Lower bounds from smaller clusters, for α α K⁻ K⁻ π⁻

Five point charges move in continuous three-dimensional space, with H = Σ pᵢ²/2mᵢ + Σᵢ<ⱼ qᵢqⱼ/rᵢⱼ and ħ = 1. Particles 1 to 5 are α, α, K⁻, K⁻, π⁻, with charges +2, +2, −1, −1, −1 and masses 35.28, 35.28, 4.672, 4.672, 1.321 in muon masses, so that energies are in muonic hartree. Only Coulomb forces act, and nothing decays. E is the bottom of the spectrum, at zero total momentum, with identical particles symmetric in space. Labels such as 13 name groups of particles. Bound E by splitting H.

Bounds are rounded outwards (lower ones down, upper ones up), with each ν in the sums over pairs rounded down. Gaps, and percentages of them, come from the printed numbers.

If H is split into pieces, E is at least the sum of their ground energies. An attraction −g/r with kinetic energy νk²/2, where the momentum k is conjugate to the separation, has the ground energy −g²/(2ν). An isolated pair has ν = 1/mᵢ + 1/mⱼ:
attracting pairs | g | ν | energy alone
13, 14, 23, 24 | 2 | 1/35.28 + 1/4.672 | −8.251
15, 25 | 2 | 1/35.28 + 1/1.321 | −2.547

Drop the repulsions (12, 34, 35, 45) and divide each particle's kinetic energy equally among its attractions. Rounded down, the pairs get ν₁₃ = ν₁₄ = ν₂₃ = ν₂₄ = 0.1164; ν₁₅ = ν₂₅ = 0.3879, so E ≥ −½[4 × 4/0.1164 + 2 × 4/0.3879] ≥ −79.041. Better, particle 1 gives 0.5 to 13 and 0.5 to 14; 2 gives 0.5 to 23 and 0.5 to 24; 3 gives 0.5 to 13 and 0.5 to 23; 4 gives 0.5 to 14 and 0.5 to 24; 5 gives 0.5 to 15 and 0.5 to 25. Then ν₁₃ = ν₁₄ = ν₂₃ = ν₂₄ = 0.1211; ν₁₅ = ν₂₅ = 0.3785, and E ≥ −½[4 × 4/0.1211 + 2 × 4/0.3785] ≥ −76.630.

At zero total momentum p₁ can be eliminated, and any combination Σcₙpₙ with cⱼ − cᵢ = 1 (and c₁ = 0) is conjugate to the separation of i and j. A semidefinite program picks
k₁₃ = 0.296p₂ + p₃ + 0.174p₄ + 0.184p₅, ν₁₃ = 0.1568
k₁₄ = 0.296p₂ + 0.174p₃ + p₄ + 0.184p₅, ν₁₄ = 0.1568
k₁₅ = 0.045p₂ + 0.028p₃ + 0.028p₄ + p₅, ν₁₅ = 0.402
k₂₃ = −0.296p₂ + 0.704p₃ − 0.122p₄ − 0.112p₅, ν₂₃ = 0.1568
k₂₄ = −0.296p₂ − 0.122p₃ + 0.704p₄ − 0.112p₅, ν₂₄ = 0.1568
k₂₅ = −0.045p₂ − 0.017p₃ − 0.017p₄ + 0.955p₅, ν₂₅ = 0.402
To three decimals, Σνk² is 0.057p₂² + 0.242p₃² + 0.242p₄² + 0.783p₅² + 0.057p₂·p₃ + 0.057p₂·p₄ + 0.057p₂·p₅ + 0.056p₃·p₄ + 0.057p₃·p₅ + 0.057p₄·p₅, and twice the kinetic energy is 0.057p₂² + 0.242p₃² + 0.242p₄² + 0.785p₅² + 0.057p₂·p₃ + 0.057p₂·p₄ + 0.057p₂·p₅ + 0.057p₃·p₄ + 0.057p₃·p₅ + 0.057p₄·p₅. Unrounded, the latter minus the former is positive semidefinite. So E ≥ −½[4 × 4/0.1568 + 2 × 4/0.402] ≥ −60.971.

A triple can also keep part of a repulsion. Each takes a positive part of the kinetic form, which fixes its three ν (rounded here, with their shares of the isolated values; the rest of each is spent in triples that lack that pair). Its energy is at least inf (hφ)/φ for its Hamiltonian h and any φ > 0 (Barta). Here log φ is a polynomial of 255 terms in compactified distances, and Bernstein expansions verify the infimum. With optimized shares:
134 (and likewise 234): potential −0.42/r₁₃ − 0.42/r₁₄ + 0.5/r₃₄, with ν₁₃ = 0.04231 (17%), ν₁₄ = 0.04231 (17%), ν₃₄ = 0.00150 (0.35%). Its pair 13 alone would have −2.085, and the triple is above −2.0983.
135 (and likewise 145, 235, 245): potential −0.22/r₁₃ − 0.53/r₁₅ + 0.5/r₃₅, with ν₁₃ = 0.02127 (8.8%), ν₁₅ = 0.12189 (16%), ν₃₅ = 0.05226 (5.4%). Its pair 15 alone would have −1.152, and the triple is above −1.1618.
123 (and likewise 124): potential −1.36/r₁₃ − 1.36/r₂₃ + 1.66/r₁₂, with ν₁₃ = 0.1640 (68%), ν₂₃ = 0.1640 (68%), ν₁₂ = 0.0003 (0.53%). Its pair 13 alone would have −5.639, and the triple is above −5.6754.
125: potential −0.94/r₁₅ − 0.94/r₂₅ + 0.68/r₁₂, with ν₁₅ = 0.3649 (46%), ν₂₅ = 0.3649 (46%), ν₁₂ < 0.0001. Its pair 15 alone would have −1.211, and the triple is above −1.8609.
So E ≥ −2 × 2.0983 − 4 × 1.1618 − 2 × 5.6754 − 1.8609 ≥ −22.056.

From above, 300 correlated Gaussians give E ≤ −17.310, in ball arithmetic. Relative to that energy:
pieces | E ≥ | gap | seconds
pairs, equal shares | −79.041 | 357% | –
pairs, tuned shares | −76.630 | 343% | –
pairs, mixed momenta | −60.971 | 252% | 0.03
triples | −22.056 | 27% | 110
Thus −22.056 ≤ E ≤ −17.310, from the row for triples. Triples close 89% of the gap that pairs leave.

The rest is uncertified. The triples' own trial energies add up to −21.883, so up to about 3.6% of their gap comes from bounding them, and the rest from the splitting. With the repulsions dropped, the best triples would give about −58.2. In the Gaussian state the repulsion is 2.98 (12), 0.768 (34) and 2.30 (35, 45), or 14% of the pairs' gap of 43.661. Each triple's mean in that state exceeds its bound. The last column is the loss, relative to |E|, of the best splitting without that triple and its copies.
triple | mean | excess, over all copies | loss without it
134 (×2) | −1.7554 | 0.6858 | 9.0%
135 (×4) | −0.4199 | 2.9676 | 13%
123 (×2) | −5.4094 | 0.5320 | 124%
125 | −1.3010 | 0.5599 | 7.4%

The relaxations' optimal ⟨1/r⟩, beside the Gaussian state's:
pairs | coupling | pairs' optimum | triples' optimum | Gaussians
12 | +4 | dropped | 1.9 | 0.746
13, 14, 23, 24 | −2 | 12.8 | 5.3 | 4.48
15, 25 | −2 | 4.98 | 2.6 | 1.22
34 | +1 | dropped | 0.54 | 0.768
35, 45 | +1 | dropped | 0.48 | 1.15